A lower bound worked in full for methyl vinyl ketone (C₄H₆O) with C3–C4 at 3 Å, (4e, 4o)

The model geometry is Cs, with these bond lengths in Å: C1–C2 1.33; C2–C3 1.48; C3–C4 1.51; C3–O 1.21; C1–H1 1.08; C1–H2 1.08; C2–H3 1.08; C4–H4 1.09; C4–H5, C4–H6 1.09. Angles: C3–C2–C1 121°, C4–C3–C2 114°, O–C3–C2 123°, H3–C2–C1 122°, H1–C1–C2 120°, H2–C1–C2 123°, H4–C4–C3 110°, H5–C4–C3 110°. Dihedrals: H5–C4–C3–C2 59°, C4–C3–C2–C1 180°, O–C3–C2–C1 0°, C3–C2–C1–H1 0°, H2–C1–C2–C3 180°, H4–C4–C3–C2 180°, H3–C2–C1–H1 180°. From there C3–C4 is set to 3 Å, the pieces moving rigidly. H is the Coulomb Hamiltonian of 4 electrons in the 4 natural orbitals of a ¹A′ CASSCF/6-31G solution, with 17 inner orbitals (15 a′, 2 a″) kept full.

Orbitals (Cs labels; main atomic weights):
1 (a″): π(C3–O); O 2p 66%, C3 2p 33%
2 (a′): σ(C3–C4); C4 2p 44%, C3 2p 30%
3 (a′): σ*(C3–C4); C4 2p 42%, C3 2p 28%
4 (a″): π*(C3–O); C3 2p 59%, O 2p 33%

With E_pq = Σ_σ a†_pσ a_qσ, and leaving out the constant energy of the nuclei and inner orbitals, H = Σ h_pq E_pq + ½ Σ (pq|rs)(E_pq E_rs − δ_qr E_ps). The integrals below, rounded to whole millihartrees (mEh), define this finite model, whose lower bounds say nothing about the continuum. Those not related to them by permutation symmetry are zero.
h₁₁ = −1667, h₂₂ = −1248, h₃₃ = −1181, h₄₄ = −1286, h₁₄ = −76, h₂₃ = −234
(11|11) = 575, (22|22) = 396, (33|33) = 416, (44|44) = 559, (11|22) = 283, (11|33) = 295, (11|44) = 544, (22|33) = 401, (22|44) = 312, (33|44) = 326
(12|12) = 7, (13|13) = 9, (14|14) = 180, (23|23) = 179, (24|24) = 15, (34|34) = 17
(11|14) = 120, (11|23) = 125, (12|13) = 8, (12|24) = −7, (12|34) = −8, (13|24) = −8, (13|34) = −9, (14|22) = −33, (14|23) = −16, (14|33) = −35, (14|44) = 61, (22|23) = −7, (23|33) = −7, (23|44) = 143, (24|34) = 16

Enclose its lowest singlet energy E by a trial state and a certificate short enough to check.

Energy bounds are rounded outwards (lower ones down, upper ones up), and floors on eigenvalues and the certificate's constant are rounded down. Gaps come from the printed energies.

The determinant Φ with occupations |2200⟩ has E₀ = 2h₁₁ + 2h₂₂ + (11|11) + (22|22) + 4(11|22) − 2(12|12) = −3741. These orthogonal functions have its spin:
E₃₂²Φ/2, with coupling to Φ (23|23) = 179, lies −2h₂₂ + 2h₃₃ − (22|22) + (33|33) − 4(11|22) + 4(11|33) + 2(12|12) − 2(13|13) = 198 above it
E₄₁²Φ/2, with coupling to Φ (14|14) = 180, lies −2h₁₁ + 2h₄₄ − (11|11) + (44|44) − 4(11|22) + 4(22|44) + 2(12|12) − 2(24|24) = 846 above it
E₃₁²E₄₂²Φ/4, with coupling to Φ 0
On Φ and these, H − E₀ has the lower triangle [0; 179, 198; 180, 0, 846; 0, 180, 179, 1052]. The coefficients 1, −0.59, −0.2, 0.12 give E ≤ −3741 − 199.3874/1.4025 ≤ −3883.16. Full CI, which is numerically exact, gives E ≤ −3884.780, so the correlation energy E₀ − E is 143.780 mEh.

On 4 electrons, H is a sum over pairs of K = (h + h′)/3 + v, where h and h′ act on the pair's two electrons and v is their repulsion. A singlet has on average 3 singlet and 3 triplet pairs. Each costs at least K's lowest eigenvalue for its spin (the D condition). The normalized pair 11 has 2×(−1667)/3 + 575 = −536.3, and 12 has (−1667 − 1248)/3 + 283 ± 7. Here are K's blocks, as rounded lower triangles, each with a floor on its eigenvalues that was proved by exact elimination.
Singlet 11, 14, 22, 23, 33, 44: [−536.3; 133.9, −260.3; 7.0, −9.9, −436.0; 11.3, −16.0, −120.2, −229.7; 9.0, −12.7, 179.0, −120.2, −371.3; 180.0, 50.4, 15.0, 22.6, 17.0, −298.3] ≥ −657.2
Singlet 12, 13, 24, 34: [−681.7; 55.0, −645.3; −65.3, −24.0, −517.7; −24.0, −69.3, 81.0, −479.3] ≥ −734.2
Triplet 12, 13, 24, 34: [−695.7; 39.0, −663.3; 51.3, 8.0, −547.7; 8.0, 51.3, 49.0, −513.3] ≥ −734.5
Triplet 14: at least −620.4
Triplet 23: at least −587.7
So E ≥ −3×734.2 − 3×734.5 = −4406.1, a gap of 363% of the correlation energy.

Holes give the Q condition. The full shell has the Fock elements F₁₁ = −1667 + 575 + 2×283 − 7 + 2×295 − 9 + 2×544 − 180 = 956, F₂₂ = −1248 + 396 + 2×283 − 7 + 2×401 − 179 + 2×312 − 15 = 939, F₃₃ = −1181 + 416 + 2×295 − 9 + 2×401 − 179 + 2×326 − 17 = 1074, F₄₄ = −1286 + 559 + 2×544 − 180 + 2×312 − 15 + 2×326 − 17 = 1425, F₁₄ = −15 and F₂₃ = 264, and the energy tr(h + F) = −988. Its 4 holes have −F for h and the same repulsion, and form 3 singlet and 3 triplet pairs.
Singlet 11, 14, 22, 23, 33, 44: [−62.3; 176.8, −69.7; 7.0, −9.9, −230.0; 11.3, −16.0, −134.4, −91.0; 9.0, −12.7, 179.0, −134.4, −300.0; 180.0, 93.3, 15.0, 22.6, 17.0, −391.0] ≥ −474.8
Singlet 12, 13, 24, 34: [−341.7; 45.0, −372.7; −35.0, −24.0, −461.0; −24.0, −39.0, 71.0, −490.0] ≥ −549.6
Triplet 12, 13, 24, 34: [−355.7; 29.0, −390.7; 21.0, 8.0, −491.0; 8.0, 21.0, 39.0, −524.0] ≥ −551.3
Triplet 14: at least −429.7
Triplet 23: −449.0
So E ≥ −988 − 3×549.6 − 3×551.3 = −4290.7, a gap of 282%.

Subtracting squares first does better. Let γ_pq = ⟨E_pq⟩ and Γ_pq,rs = Σ_στ ⟨a†_pσ a†_qτ a_sτ a_rσ⟩ = Γ_qp,sr = Γ_rs,pq in a real state, so that ⟨H⟩ = Σ h_pq γ_pq + ½ Σ (pr|qs) Γ_pq,rs. ‖B‖² is ⟨B†B⟩ summed over any spin components, P†_pq = a†_p↑a†_q↓ + a†_q↑a†_p↓ (one term if p = q), and σ_pq = a†_p σ a_q with Pauli's matrices.
s₁ = ‖P†₂₂ + 0.57P†₃₃ − 0.51P†₂₃‖² = 1.8451 − 1.2601γ₂₂ − 0.585γ₃₃ + 1.6014γ₂₃ + 0.5Γ₂₂,₂₂ + 0.2601Γ₂₃,₂₃ + 0.2601Γ₂₃,₃₂ + 0.16245Γ₃₃,₃₃ − 1.02Γ₂₂,₂₃ + 0.57Γ₂₂,₃₃ − 0.5814Γ₂₃,₃₃
s₂ = ‖P†₁₁ + 0.9P†₁₄ + 0.2P†₄₄‖² = 2.66 − 1.81γ₁₁ − 0.85γ₄₄ − 2.16γ₁₄ + 0.5Γ₁₁,₁₁ + 0.81Γ₁₄,₁₄ + 0.81Γ₁₄,₄₁ + 0.02Γ₄₄,₄₄ + 1.8Γ₁₁,₁₄ + 0.2Γ₁₁,₄₄ + 0.36Γ₁₄,₄₄
s₃ = ‖σ₁₄ − 0.21σ₄₁ + 0.05σ₃₂‖² = 0.1323γ₁₁ + 0.0075γ₂₂ + 3γ₄₄ − 2.0882Γ₁₄,₁₄ − 1.0441Γ₁₄,₄₁ − 0.005Γ₂₃,₂₃ − 0.0025Γ₂₃,₃₂ + 1.26Γ₁₁,₄₄ − 0.2Γ₁₂,₃₄ − 0.1Γ₁₂,₄₃ + 0.042Γ₁₃,₂₄ + 0.021Γ₁₃,₄₂
s₄ = ‖P†₁₄ − 0.86P†₁₁ − 0.2P†₄₄‖² = 2.7796 − 1.7396γ₁₁ − 1.04γ₄₄ + 2.12γ₁₄ + 0.3698Γ₁₁,₁₁ + Γ₁₄,₁₄ + Γ₁₄,₄₁ + 0.02Γ₄₄,₄₄ − 1.72Γ₁₁,₁₄ + 0.172Γ₁₁,₄₄ − 0.4Γ₁₄,₄₄
s₅ = ‖E₁₄ + 0.22E₄₁ − 0.16E₃₂ − 0.15E₂₃‖² = 0.0484γ₁₁ + 0.0256γ₂₂ + 0.0225γ₃₃ + γ₄₄ + 1.0484Γ₁₄,₄₁ + 0.0481Γ₂₃,₃₂ + 0.44Γ₁₁,₄₄ − 0.386Γ₁₂,₄₃ − 0.3704Γ₁₃,₄₂ + 0.048Γ₂₂,₃₃
s₆ = ‖E₁₂ + 0.99E₁₃ − 0.34E₄₃‖² = γ₂₂ + 1.0957γ₃₃ + 1.98γ₂₃ + Γ₁₂,₂₁ + 0.9801Γ₁₃,₃₁ + 0.1156Γ₃₄,₄₃ + 1.98Γ₁₂,₃₁ − 0.68Γ₁₃,₂₄ − 0.6732Γ₁₃,₃₄
s₇ = ‖σ₂₂ + 0.5σ₁₄‖² = 3γ₂₂ + 0.75γ₄₄ − 0.5Γ₁₄,₁₄ − 0.25Γ₁₄,₄₁ − 3Γ₂₂,₂₂ − 2Γ₁₂,₂₄ − Γ₁₂,₄₂

In ⟨H⟩ − 163s₁ − 182.3s₂ − 56.9s₃ − 34.6s₄ − 53s₅ − 7s₆ − 4.4s₇, these coefficients change:
constant: −1.8451×163 − 2.66×182.3 − 2.7796×34.6 ≥ −881.85
γ₁₁: −1667 + 1.81×182.3 − 0.1323×56.9 + 1.7396×34.6 − 0.0484×53 ≈ −1286.94
γ₂₂: −1248 + 1.2601×163 − 0.0075×56.9 − 0.0256×53 − 7 − 3×4.4 ≈ −1064.59
γ₃₃: −1181 + 0.585×163 − 0.0225×53 − 1.0957×7 ≈ −1094.51
γ₄₄: −1286 + 0.85×182.3 − 3×56.9 + 1.04×34.6 − 53 − 0.75×4.4 ≈ −1322.06
γ₁₄: −152 + 2.16×182.3 − 2.12×34.6 ≈ 168.42
γ₂₃: −468 − 1.6014×163 − 1.98×7 ≈ −742.89
Γ₁₁,₁₁: 287.5 − 0.5×182.3 − 0.3698×34.6 ≈ 183.55
Γ₁₂,₂₁: 7 − 7 = 0
Γ₁₃,₃₁: 9 − 0.9801×7 ≈ 2.14
Γ₁₄,₁₄: 544 − 0.81×182.3 + 2.0882×56.9 − 34.6 + 0.5×4.4 ≈ 482.76
Γ₁₄,₄₁: 180 − 0.81×182.3 + 1.0441×56.9 − 34.6 − 1.0484×53 + 0.25×4.4 ≈ 2.68
Γ₂₂,₂₂: 198 − 0.5×163 + 3×4.4 = 129.7
Γ₂₃,₂₃: 401 − 0.2601×163 + 0.005×56.9 ≈ 358.89
Γ₂₃,₃₂: 179 − 0.2601×163 + 0.0025×56.9 − 0.0481×53 ≈ 134.2
Γ₃₃,₃₃: 208 − 0.16245×163 ≈ 181.52
Γ₃₄,₄₃: 17 − 0.1156×7 ≈ 16.19
Γ₄₄,₄₄: 279.5 − 0.02×182.3 − 0.02×34.6 ≈ 275.16
Γ₁₁,₁₄: 240 − 1.8×182.3 + 1.72×34.6 ≈ −28.63
Γ₁₁,₄₄: 180 − 0.2×182.3 − 1.26×56.9 − 0.172×34.6 − 0.44×53 ≈ 42.57
Γ₁₂,₂₄: −14 + 2×4.4 = −5.2
Γ₁₂,₃₁: 16 − 1.98×7 = 2.14
Γ₁₂,₃₄: −16 + 0.2×56.9 = −4.62
Γ₁₂,₄₂: −66 + 4.4 = −61.6
Γ₁₂,₄₃: −32 + 0.1×56.9 + 0.386×53 ≈ −5.85
Γ₁₃,₂₄: −16 − 0.042×56.9 + 0.68×7 ≈ −13.63
Γ₁₃,₃₄: −18 + 0.6732×7 ≈ −13.29
Γ₁₃,₄₂: −32 − 0.021×56.9 + 0.3704×53 ≈ −13.56
Γ₁₄,₄₄: 122 − 0.36×182.3 + 0.4×34.6 ≈ 70.21
Γ₂₂,₂₃: −14 + 1.02×163 = 152.26
Γ₂₂,₃₃: 179 − 0.57×163 − 0.048×53 ≈ 83.55
Γ₂₃,₃₃: −14 + 0.5814×163 ≈ 80.77
Sharing each, unrounded, among its equal moments gives new integrals, and a new K.
Singlet 11, 14, 22, 23, 33, 44: [−490.85; 19.45, −384.23; 7.00, −9.90, −450.32; 11.31, −16.00, −67.44, −226.61; 9.00, −12.73, 83.55, −117.99, −366.63; 42.57, 89.34, 15.00, 22.63, 17.00, −331.05] ≥ −502.35
Singlet 12, 13, 24, 34: [−500.84; 2.26, −496.68; −5.33, −13.60, −468.55; −5.24, −13.57, 35.19, −463.33] ≥ −502.32
Triplet 12, 13, 24, 34: [−500.84; 0.12, −500.96; 0.13, −0.03, −498.55; 0.62, 0.29, 3.19, −495.71] ≥ −501.05
Triplet 14: at least −389.60
Triplet 23: at least −495.01
So E ≥ −881.85 − 3×502.35 − 3×501.05 = −3892.05, a gap of 5.1%, and with the short trial state −3892.05 ≤ E ≤ −3883.16.

What each square buys, with the weights optimized afresh each time:
square | E ≥ with those up to it | E ≥ with all but it
s₁ | −4183 | −4128
s₂ | −4013.8 | −4172
s₃ | −3952.5 | −3951.4
s₄ | −3918.7 | −3925.4
s₅ | −3910.7 | −3911.9
s₆ | −3905.3 | −3908.4
s₇ | −3891.9 | −3905.3

A semidefinite program over all squares of aa, a†a† and a†a (DQG) certifies −3886.250 (a gap of 1.0%, in 0.03 s). Adding T1 and T2′, the sums of two squares of cubic operators whose three-electron terms cancel, gives −3884.783 (a gap of 0.0021%, in 0.07 s).